The critical coupling of a confined well on the line

(a) A particle on the line is kept in |x| < 1, with ψ = 0 at |x| = 1. It has H = p² − λv, with ħ = 1 and v = 2 − |x|. Enclose the coupling λ₁ above which it has a negative level.
(b) As in (a), with v = 2 − x².
(c) As in (a), with v = 2 − |x|³.

Bounds are rounded outwards (lower ones down, upper ones up), and β is rounded up. Gaps and percentages come from the rounded numbers as printed.

(a) The lowest state f is even, so work on 0 < x < 1. The wall sets f(1) = 0. Let G invert f ↦ −f″; here Gxⁿ = (1 − xⁿ⁺²)/((n + 1)(n + 2)). Then 1/λ₁ is the top eigenvalue of the positive Birman–Schwinger operator K = Gv. The trace of K is (Gv)(0) = 1 − 1/6 = 5/6, so λ₁ ≥ 6/5 = 1.2.

For f > 0 and g = Kf, −g″ = vf, so Barta's inequality and the Rayleigh quotient of g give inf f/g ≤ λ₁ ≤ ∫vfg/∫vg². Integrals use ∫xⁿ = 1/(n + 1) with the weight.

With f = 1, vf = 2 − x and g = (1/6)h, where h = 5 − 6x² + x³.
  (1 − x)(5 + 5x − x²)(f/g − 6/5) = 36x²/5 − 6x³/5 = x²(36/5 − 6x/5) ≥ 0
  ∫vfh = 10 − 5/2 − 4 + 2 − 1/5 = 53/10
  ∫vh² = 50 − 25/2 − 40 + 20 + 62/5 − 10 + 2 − 1/8 = 871/40
So λ₁ ≥ 6/5 = 1.2 and λ₁ ≤ 6·(53/10)/(871/40) = 1272/871 < 1.46040.

With f = 5 − 6x² + x³, vf = 10 − 5x − 12x² + 8x³ − x⁴ and g = (1/30)h, where h = 106 − 150x² + 25x³ + 30x⁴ − 12x⁵ + x⁶.
  (106 + 106x − 44x² − 19x³ + 11x⁴ − x⁵)(f/g − 75/53) = 1710x²/53 + 1425x³/53 − 825x⁴/53 + 75x⁵/53 = (75/53)x³(x − 11/2)² + x²(1710/53 − 3375x/212) ≥ 0
  ∫vfh = 1060 − 265 − 924 + 462 + 1869/5 − 295 + 60/7 + 177/4 − 46/3 + 2 − 1/11 = 2084531/4620
  ∫vh² = 22472 − 5618 − 21200 + 10600 + 10484 − 8158 − 6282/7 + 18363/8 − 1700/3 − 134 + 98 − 21 + 2 − 1/14 = 224549/24
So λ₁ ≥ 75/53 > 1.41509 and λ₁ ≤ 30·(2084531/4620)/(224549/24) < 1.44674.

By the trace, K's other eigenvalues are at most 5/6 − 17290273/25014372 ≤ 0.15 = β. This f has ∫vf² = 50 − 25/2 − 40 + 20 + 62/5 − 10 + 2 − 1/8 = 871/40, and Temple's inequality for K gives λ₁ ≥ (∫vfg − β∫vf²)/(∫vg² − β∫vfg) = (2084531/138600 − 0.15·(871/40))/(224549/21600 − 0.15·(2084531/138600)) > 1.44643.

So 1.44643 ≤ λ₁ ≤ 1.44674, a gap of 0.021% of λ₁ itself. Numerically (uncertified) λ₁ ≈ 1.446617. On the same scale the lower bounds 1.20000, 1.20000, 1.41509 and 1.44643 miss it by 17%, 17%, 2.2% and 0.013%, and the upper bounds 1.46040 and 1.44674 by 0.95% and 0.0085%.

(b) The trace of K is (Gv)(0) = 1 − 1/12 = 11/12, so λ₁ ≥ 12/11 > 1.090.

With f = 1, vf = 2 − x² and g = (1/12)h, where h = 11 − 12x² + x⁴.
  (1 − x)(1 + x)(11 − x²)(f/g − 12/11) = 144x²/11 − 12x⁴/11 = x²(144/11 − 12x²/11) ≥ 0
  ∫vfh = 22 − 35/3 + 14/5 − 1/7 = 1364/105
  ∫vh² = 242 − 649/3 + 596/5 − 214/7 + 26/9 − 1/11 = 405728/3465
So λ₁ ≥ 12/11 > 1.090 and λ₁ ≤ 12·(1364/105)/(405728/3465) = 1089/818 < 1.332.

By the trace, K's other eigenvalues are at most 11/12 − 818/1089 ≤ 0.17 = β. This f has ∫vf² = 2 − 1/3 = 5/3, and Temple's inequality for K gives λ₁ ≥ (∫vfg − β∫vf²)/(∫vg² − β∫vfg) = (341/315 − 0.17·(5/3))/(25358/31185 − 0.17·(341/315)) > 1.270.

So 1.270 ≤ λ₁ ≤ 1.332, a gap of 4.7% of λ₁ itself. Numerically (uncertified) λ₁ ≈ 1.3189. On the same scale the lower bounds 1.090, 1.090 and 1.270 miss it by 17%, 17% and 3.7%, and the upper by 0.99%.

(c) The trace of K is (Gv)(0) = 1 − 1/20 = 19/20, so λ₁ ≥ 20/19 > 1.052.

With f = 1, vf = 2 − x³ and g = (1/20)h, where h = 19 − 20x² + x⁵.
  (1 − x)(19 + 19x − x² − x³ − x⁴)(f/g − 20/19) = 400x²/19 − 20x⁵/19 = x²(1 − x)(20/19 + 20x/19 + 20x²/19) + 20x² ≥ 0
  ∫vfh = 38 − 40/3 − 19/4 + 11/3 − 1/9 = 845/36
  ∫vh² = 722 − 1520/3 − 361/4 + 160 + 418/3 − 60 − 38/9 + 42/11 − 1/14 = 1008845/2772
So λ₁ ≥ 20/19 > 1.052 and λ₁ ≤ 20·(845/36)/(1008845/2772) < 1.290.

By the trace, K's other eigenvalues are at most 19/20 − 201769/260260 ≤ 0.18 = β. This f has ∫vf² = 2 − 1/4 = 7/4, and Temple's inequality for K gives λ₁ ≥ (∫vfg − β∫vf²)/(∫vg² − β∫vfg) = (169/144 − 0.18·(7/4))/(201769/221760 − 0.18·(169/144)) > 1.229.

So 1.229 ≤ λ₁ ≤ 1.290, a gap of 4.8% of λ₁ itself. Numerically (uncertified) λ₁ ≈ 1.2774. On the same scale the lower bounds 1.052, 1.052 and 1.229 miss it by 18%, 18% and 3.8%, and the upper by 0.99%.